The bottom of a frustrated band on an infinite decorated chain of three sites per cell

The operator cᵢ† puts a particle on site i. H is the sum of h over all shifts of the site numbers by multiples of 3. Enclose the lowest one-particle energy E₀ for
  (a) h = (2c₁†c₂ + 2c₁†c₃ − 2c₁†c₅ − 2c₂†c₆ + h.c.) − c₁†c₁ − c₂†c₂ + 2c₃†c₃
  (b) h = (c₁†c₂ + 2c₁†c₃ + c₁†c₅ + 2c₂†c₆ + h.c.)
  (c) h = (c₁†c₂ + 2c₁†c₃ + c₁†c₅ + 2c₂†c₆ + h.c.) + 2c₁†c₁ − c₂†c₂
  (d) h = (−c₁†c₂ − 2c₁†c₃ − 2c₁†c₅ + c₂†c₆ + h.c.)

Bounds, including intermediate ones, are rounded outwards (lower ones down, upper ones up). Percentages come from the rounded numbers as printed.

(a) For amplitudes that gain a phase z = exp(ik) per cell, H becomes
  [−1, 2 − 2z, 2]
  [2 − 2z⁻¹, −1, −2z]
  [2, −2z⁻¹, 2]
Making every hopping negative can only lower E₀, as replacing ψ by |ψ| shows. The least ratio Hψ/ψ of any positive ψ is then a lower bound (Barta). With all hoppings negative and z = 1, (2, 2, 1) goes to (−12, −12, −6), so E₀ ≥ −6.

With the true signs, and x = cos k in [−1, 1], the leading minors of H + 5.1 are
  4.1
  8x + 8.81 ≥ 0.81, least at x = −1
  32x² + 40.8x + 13.751 ≥ 0.746, least at x ≈ −0.638
The last is never negative and the others are positive, so by Sylvester's criterion E₀ ≥ −5.1. But det(H + 5) = 32x² + 40x + 8 is −4.48 at x = −0.6, so a level lies below −5.

Hence −5.1 ≤ E₀ ≤ −5, a gap of 2.0% of the upper bound's depth below the spectrum's mean (at 0). Numerically (uncertified) E₀ ≈ −5.0861, so the upper bound has 86% of the slack.

(b) Now H(z) is
  [0, 1 + z, 2]
  [1 + z⁻¹, 0, 2z]
  [2, 2z⁻¹, 0]
With all hoppings negative and z = 1, (1, 1, 1) goes to (−4, −4, −4), so E₀ ≥ −4.

With the true signs, the leading minors of H + 3.6 are
  3.6
  −2x + 10.96 ≥ 8.96, least at x = 1
  16x² + 0.8x + 2.656 ≥ 2.646, least at x = −0.025
So E₀ ≥ −3.6. But det(H + 3.5) = 16x² + x − 0.125 is −0.125 at x = 0, so a level lies below −3.5.

Hence −3.6 ≤ E₀ ≤ −3.5, a gap of 2.9% of the upper bound's depth below the spectrum's mean (at 0). Numerically E₀ ≈ −3.5052, so the lower bound has 95% of the slack.

(c) Now H(z) is
  [2, 1 + z, 2]
  [1 + z⁻¹, −1, 2z]
  [2, 2z⁻¹, 0]
With all hoppings negative and z = 1, (3, 5, 4) goes to (−12, −19, −16), so E₀ ≥ −4.

With the true signs, the leading minors of H + 3.5 are
  5.5
  −2x + 11.75 ≥ 9.75, least at x = 1
  16x² + x + 1.125 ≥ 1.1093, least at x ≈ −0.031
So E₀ ≥ −3.5. But det(H + 3.4) = 16x² + 1.2x − 1.936 is −1.936 at x = 0, so a level lies below −3.4.

Hence −3.5 ≤ E₀ ≤ −3.4, a gap of 2.7% of the upper bound's depth below the spectrum's mean (at 1/3). Numerically E₀ ≈ −3.4647, so the upper bound has 65% of the slack.

(d) Now H(z) is
  [0, −1 − 2z, −2]
  [−1 − 2z⁻¹, 0, z]
  [−2, z⁻¹, 0]
With all hoppings negative and z = 1, (9, 8, 7) goes to (−38, −34, −26), so E₀ ≥ −17/4 = −4.25.

With the true signs, the leading minors of H + 3.6 are
  3.6
  −4x + 7.96 ≥ 3.96, least at x = 1
  16x² − 10.4x + 2.656 ≥ 0.966, least at x = 0.325
So E₀ ≥ −3.6. But det(H + 3.5) = 16x² − 10x − 0.125 is −1.685 at x = 0.3, so a level lies below −3.5.

Hence −3.6 ≤ E₀ ≤ −3.5, a gap of 2.9% of the upper bound's depth below the spectrum's mean (at 0). Numerically E₀ ≈ −3.5645, so the upper bound has 65% of the slack.